Ising model on the checkerboard lattice, with J₁, J₂, J₃, J₅, J₅′ and h

The infinite checkerboard lattice consists of the integer points (x, y) with x + y odd, with metric R² = x² + y². Only symmetries that also keep the grid of points with x and y both even count. Each site has a spin σ = ±1, and H = Σ J σᵢσⱼ − Σ h σᵢ, counting each pair once, with couplings labelled by symmetry class.

class | R² | example | pairs per site
1 | 2 | (1,0) to (0,1) | 2
2 | 4 | (−1,0) to (1,0) | 1
3 | 8 | (−1,0) to (1,2) | 2
5 | 16 | (−3,0) to (1,0) | 1
5′ | 16 | (0,1) to (4,1) | 1

Bound the ground-state energy per site, E₀, for (J₁, J₂, J₃, J₅, J₅′, h) = (5, 3, 2, 2, −2, 16), (5, 1, 1, 1, −1, 24), (4, −1, 4, 4, −4, 31) and (8, −6, 3, −2, 4, 14).

With spatial averages M = ⟨σ⟩ and C = ⟨σᵢσⱼ⟩, the energy per site is E = 2J₁C₁ + J₂C₂ + 2J₃C₃ + J₅C₅ + J₅′C₅′ − hM. An inequality that holds in every state of a small cluster can be averaged over all the cluster's symmetry images. That makes it a linear constraint on these moments in any configuration, periodic or not. Below, a, b, c, … are the values on a cluster's sites, in order, and brackets give the classes of their pairs. Each step adds a constraint that the last optimum violates, and minimizes E again. The steps were picked from a wider search, with the final certificate known.

For (5, 3, 2, 2, −2, 16), E = −16M + 10C₁ + 3C₂ + 4C₃ + 2C₅ − 2C₅′. Term by term, E ≥ −37 at the moments (M, C₁, C₂, C₃, C₅, C₅′) = (1, −1, −1, −1, −1, 1).
On the pair a (1,0), b (0,1) [in class 1], L₁ = ⟨(1−a)(1−b)⟩ = 1 − 2M + C₁ ≥ 0. It was −2 at the last optimum; now linear programming gives E ≥ −21 at (0, −1, −1, −1, −1, 1).
On the square a (0,−1), b (−1,0), c (1,0), d (0,1) [ab, ac, bd, cd in class 1; ad, bc in 2], ⟨(a+b+c+d−1)²⟩ = 5 − 8M + 8C₁ + 4C₂ ≥ 1, as the sum is odd, so L₂ = 1 − 2M + 2C₁ + C₂ ≥ 0. It was −2; now E ≥ −17 at (1, 1, −1, −1, −1, 1).
On (−1,0), (1,2) [in class 3], L₃ = ⟨(1−a)(1−b)⟩ = 1 − 2M + C₃ ≥ 0. It was −2; now E ≥ −15 at (0, −1, 1, −1, −1, 1).
On the square a (1,−2), b (−1,0), c (3,0), d (1,2) [ab, ac, bd, cd in 3; bc in 5; ad in 5′], ⟨(a+b+c+d−1)²⟩ = 5 − 8M + 8C₃ + 2C₅ + 2C₅′ ≥ 1, so L₄ = 2 − 4M + 4C₃ + C₅ + C₅′ ≥ 0. It was −2; now E ≥ −13 at (0, −1, 1, −1/2, −1, 1).
On a (1,−2), b (−1,0), c (3,0), d (0,1), e (1,2), add these lines, whose means follow the arrows:
  −(b + c + d + e) → −4M
  2de + bd → 3C₁
  be + ce → 2C₃
  bc → C₅
  −ae → −C₅′
  cd − ad → 0, in a further class 4, with R² = 10
Over 2⁵ states the least sum is −3, so L₅ = 3 − 4M + 3C₁ + 2C₃ + C₅ − C₅′ ≥ 0. It was −3; now E ≥ −11 at (2/3, 1/3, −1/3, 1/3, −1, 1).
On (1,0), (0,1), (4,1) [ab in 1; ac in 4; bc in 5′], (a+b−c)² ≥ 1 gives 1 + C₁ − C₅′ − C₄ ≥ 0. On a (0,−1), b (−1,0), c (1,0), d (3,0), e (2,1) [ab, ac, ce, de in 1; bc, cd in 2; ae in 3; ad, be in 4; bd in 5], ⟨(a+b+c+d+e−2)²⟩ = 9 − 20M + 8C₁ + 4C₂ + 2C₃ + 2C₅ + 4C₄ ≥ 1, so 4 − 10M + 4C₁ + 2C₂ + C₃ + C₅ + 2C₄ ≥ 0. Adding these two with weights 2 and 1 cancels C₄ and leaves L₆ = 6 − 10M + 6C₁ + 2C₂ + C₃ + C₅ − 2C₅′ ≥ 0. It was −2; now E ≥ −67/7 at (3/7, −1/7, 1/7, −1/7, −1/7, 3/7).
On a (−1,−2), b (0,−1), c (−3,0), d (1,0), e (2,1), f (0,3), add:
  −(c + f) − 2(a + b + d + e) → −10M
  ab + bd + de → 3C₁
  ac + ad + be + ef → 4C₃
  bf + cd → 2C₅
  ae − cf → 0, in a further class 6, with R² = 18
Over 2⁶ states the least sum is −5, so L₇ = 5 − 10M + 3C₁ + 4C₃ + 2C₅ ≥ 0. It was −4/7; now E ≥ −143/15 at (1/3, −1/15, −1/5, −1/3, −1/15, 11/15).
The certificate is E + 143/15 = (7/5)L₂ + (2/15)L₃ + (1/3)L₄ + (11/15)L₅ + (4/5)L₆ + (1/15)L₇, in which no term is negative. From above, a search of periodic cells suggests σ = −1 only where 5x + 6y ≡ 0, 1, 4, 7, 10, 13, 16, 19, 20, 25 mod 30 (30-site cell). Per cell 32 of 60, 18 of 30, 40 of 60, 16 of 30 and 4 of 30 pairs are antiparallel, which matches the optimum, so E₀ = −143/15.
Relative to the ordering energy (a uniformly random configuration’s energy minus this one’s), 143/15, the gap went 288%, 120%, 78%, 57%, 36%, 15%, 0.40%, 0, and dropping one constraint reopens it to 22% (L₂), 0.40% (L₃), 2.8% (L₄), 15% (L₅), 4.9% (L₆) or 0.40% (L₇). For general couplings the multipliers are (8J₁ − 3J₂ − 6J₅ + 6J₅′)/5 on L₂, (8J₁ − 18J₂ + 10J₃ − 41J₅ + J₅′ + 5h)/15 on L₃, (6J₂ + 4J₃ + 4J₅ − 4J₁ − 2J₅′ − h)/6 on L₄, (28J₁ − 18J₂ + 20J₃ − 16J₅ − 4J₅′ − 5h)/30 on L₅, (4J₂ + 3J₅ − 4J₁ − 3J₅′)/5 on L₆ and (8J₁ − 18J₂ − 20J₃ + 4J₅ + 16J₅′ + 5h)/30 on L₇. Varying J₂ alone, the proof holds for 8/3 ≤ J₂ ≤ 28/9.

For (5, 1, 1, 1, −1, 24), E = −24M + 10C₁ + C₂ + 2C₃ + C₅ − C₅′. With L₁ to L₇, E ≥ −14 at (1, 1, −1, 1, −1, 0).
On (−3,0), (1,0) [in class 5], L₈ = ⟨(1−a)(1−b)⟩ = 1 − 2M + C₅ ≥ 0. It was −2; now E ≥ −13 at (1, 1, −1, 1, 1, 1).
On (1,0), (0,1), (4,1) [ab in 1; ac in 4; bc in 5′], (a+b−c)² ≥ 1 gives 1 + C₁ − C₅′ − C₄ ≥ 0. On a (0,−1), b (−1,0), c (1,0), d (3,0), e (0,1) [ab, ac, be, ce in 1; ae, bc, cd in 2; ad, de in 4; bd in 5], ⟨(a+b+c+d+e−2)²⟩ = 9 − 20M + 8C₁ + 6C₂ + 2C₅ + 4C₄ ≥ 1, so 4 − 10M + 4C₁ + 3C₂ + C₅ + 2C₄ ≥ 0. Adding these two with weights 2 and 1 cancels C₄ and leaves L₉ = 6 − 10M + 6C₁ + 3C₂ + C₅ − 2C₅′ ≥ 0. It was −2; now E ≥ −63/5 at (3/5, 1/5, 1/5, 1/5, 1/5, 1).
On a (1,−2), b (0,−1), c (−1,0), d (3,0), e (−2,1), f (2,1), g (1,2), k (0,3), add:
  −(f + g) − 2(a + e) − 3(b + c + d + k) → −18M
  4fg + ab + bc + ce + df + gk → 9C₁
  ac + ad + be + ek → 4C₃
  bk + cd → 2C₅
  −3(ag + ef) → −6C₅′
  bd + ck − (af + eg) → 0, in class 4
  dk − ae → 0, in class 6
Over 2⁸ states the least sum is −13, so L₁₀ = 13 − 18M + 9C₁ + 4C₃ + 2C₅ − 6C₅′ ≥ 0. It was −4/5; now E ≥ −113/9 at (2/3, 1/3, 1/9, 1/3, 1/3, 1).
The certificate is E + 113/9 = (15/2)L₁ + (16/9)L₃ + (5/9)L₈ + (1/3)L₉ + (1/18)L₁₀. Take σ = −1 only at (3,0), (0,1), (3,2), (3,4), with periods (6,0), (0,6) (18-site 3×3 cell). Per cell 16 of 36, 8 of 18, 16 of 36, 8 of 18 and 2 of 18 pairs are antiparallel, and the moments are (5/9, 1/9, 1/9, 1/9, 1/9, 7/9), so E₀ = −113/9.
Relative to the ordering energy, 113/9, the gap went 12%, 3.5%, 0.35%, 0, and dropping one constraint reopens it to 59% (L₁), 14% (L₃), 8.8% (L₈), 3.5% (L₉) or 0.35% (L₁₀). The simpler choice of σ = −1 only at (0,1), (2,1), (1,4), with periods (4,0), (2,6) (12-site cell) has moments (1/2, 0, 0, 0, 1/3, 2/3), so the certificate's nonzero terms are L₈ = 1/3 and L₁₀ = 2/3, and it lies (5/9)·(1/3) + (1/18)·(2/3) = 2/9 above the lower bound.

For (4, −1, 4, 4, −4, 31), E = −31M + 8C₁ − C₂ + 8C₃ + 4C₅ − 4C₅′. With L₁ to L₁₀, E ≥ −115/6 at (1/2, 0, 1, 0, 0, 2/3).
On (−1,0), (1,0), (3,0) [ab, bc in 2; ac in 5], (a−b+c)² ≥ 1 gives L₁₁ = 1 − 2C₂ + C₅ ≥ 0. It was −1; now E ≥ −56/3 at (2/3, 1/3, 2/3, 1/3, 1/3, 1).
The certificate is E + 56/3 = 2L₁ + (16/3)L₃ + (13/6)L₈ + (2/3)L₁₀ + (1/2)L₁₁. Take σ = −1 only at (0,−1), (0,1), with periods (4,0), (2,6) (12-site cell). Per cell 8 of 24, 2 of 12, 8 of 24, 4 of 12 and 0 of 12 pairs are antiparallel, which matches the optimum, so E₀ = −56/3.
Relative to the ordering energy, 56/3, the gap went 2.7%, 0, and dropping one constraint reopens it to 9.5% (L₁), 29% (L₃), 16% (L₈), 7.1% (L₁₀) or 2.7% (L₁₁). For general couplings the multipliers are (3h − 4J₁ − 3J₂ − 12J₃ − 6J₅)/4 on L₁, (2J₃ + h − 4J₁ − J₂ − 2J₅)/3 on L₃, (2J₂ + 4J₅ + h − 4J₁ − 4J₃)/6 on L₈, (4J₁ + J₂ + 4J₃ + 2J₅ − h)/12 on L₁₀, −J₂/2 on L₁₁ and (h − 4J₁ − J₂ − 4J₃ − 2J₅ − 2J₅′)/2 on (1 − C₅′). Varying h alone, the proof holds for 31 ≤ h ≤ 39. Above 39 the structure is beaten by σ = +1 everywhere, with moments (1, 1, 1, 1, 1, 1).

For (8, −6, 3, −2, 4, 14), E = −14M + 16C₁ − 6C₂ + 6C₃ − 2C₅ + 4C₅′. With L₁ to L₁₁, E ≥ −31 at (0, −1, 1, −1/2, 1, −1).
On (0,−1), (1,0), (2,1) [ab, bc in 1; ac in 3], (a+b+c)² ≥ 1 gives L₁₂ = 1 + 2C₁ + C₃ ≥ 0. It was −3/2; now E ≥ −119/5 at (3/10, −2/5, 1, −1/5, 1, −1).
On (0,1), (4,1) [in class 5′], L₁₃ = ⟨(1−a)(1−b)⟩ = 1 − 2M + C₅′ ≥ 0. It was −3/5; now E ≥ −22 at (0, −1, 1, 1, 1, −1).
On (0,−1), (−2,1), (2,1) [ab, ac in 3; bc in 5′], (b+c−a)² ≥ 1 gives L₁₄ = 1 − 2C₃ + C₅′ ≥ 0. It was −2; now E ≥ −108/5 at (1/5, −3/5, 1, 1/5, 1, −3/5).
On (1,0), (3,0), (0,1) [ac in 1; ab in 2; bc in 4], (a−b+c)² ≥ 1 gives 1 + C₁ − C₂ − C₄ ≥ 0. On the parallelogram a (1,0), b (0,1), c (4,1), d (3,2) [ab, cd in 1; ad in 3; ac, bd in 4; bc in 5′], ⟨(a+b+c+d−1)²⟩ = 5 − 8M + 4C₁ + 2C₃ + 2C₅′ + 4C₄ ≥ 1, so 2 − 4M + 2C₁ + C₃ + C₅′ + 2C₄ ≥ 0. Adding these two with weights 2 and 1 cancels C₄ and leaves L₁₅ = 4 − 4M + 4C₁ − 2C₂ + C₃ + C₅′ ≥ 0. It was −8/5; now E ≥ −35/2 at (0, −1/4, 3/4, −1/2, 1, −1).
On a (1,−2), b (0,−1), c (−1,0), d (3,0), e (2,1), f (1,2), add:
  −(a + b + e + f) → −4M
  ab + bc + de + ef → 4C₁
  be → C₃
  −2cd → −2C₅
  af → C₅′
  ae + bf − (bd + ce) → 0, in class 4
Over 2⁶ states the least sum is −4, so L₁₆ = 4 − 4M + 4C₁ + C₃ − 2C₅ + C₅′ ≥ 0. It was −1/2; now E ≥ −87/5 at (−1/10, −1/5, 1, −3/5, 1, −1).
On the sites of L₁₀, add:
  −5(a + b + c + e + f + g) → −30M
  8bc + 5(ab + ce + fg) + 2(df + gk) → 27C₁
  4(ac + be) + 2(dg + fk) + bf + cg → 14C₃
  −2(bk + cd) → −4C₅
  5(ag + ef) → 10C₅′
  af + bg + cf + eg − 2(bd + ck) → 0, in class 4
Over 2⁸ states the least sum is −23, so L₁₇ = 23 − 30M + 27C₁ + 14C₃ − 4C₅ + 10C₅′ ≥ 0. It was −9/5; now E ≥ −273/16 at (−5/32, −5/16, 1, −3/8, 1, −1).
On a (1,−2), b (0,−1), c (−1,0), d (1,0), e (3,0), f (−2,1), g (2,1), k (1,2), l (0,3), add:
  −(a + b + c + f + g + k) → −6M
  5dg + ab + bc + cf + gk → 9C₁
  −de − 5cd → −6C₂
  ac + bf + bg + ck → 4C₃
  ak + fg → 2C₅′
  ag + bk + dl + fk − 4cg → 0, in class 4
  af − el → 0, in class 6
Over 2⁹ states the least sum is −9, so L₁₈ = 9 − 6M + 9C₁ − 6C₂ + 4C₃ + 2C₅′ ≥ 0. It was −19/8; now E ≥ −31/2 at (1/4, −1/2, 1/2, 0, 1/2, 0).
The certificate is E + 31/2 = (5/32)L₁ + (1/8)L₂ + (5/8)L₁₅ + (13/16)L₁₆ + (3/32)L₁₇ + (13/16)L₁₈. Take σ = −1 only where y ≡ 0, 2, 5 mod 8 (8-site cell). Per cell 12 of 16, 2 of 8, 8 of 16, 2 of 8 and 4 of 8 pairs are antiparallel, which matches the optimum, so E₀ = −31/2.
Relative to the ordering energy, 31/2, the gap went 100%, 54%, 42%, 39%, 13%, 12%, 10%, 0, and dropping one constraint reopens it to 0.19% (L₁), 0.95% (L₁₅), 4.7% (L₁₆), 2.6% (L₁₇) or 10% (L₁₈). Dropping just L₂ costs nothing. As C₅′ = −(33/16)L₁ − (1/4)L₂ + (7/4)L₁₅ − (1/8)L₁₆ + (1/16)L₁₇ − (5/8)L₁₈, any configuration within ε of E₀ has −(66/5)ε ≤ C₅′ ≤ (14/5)ε.

The searches whose results were kept took 1 s.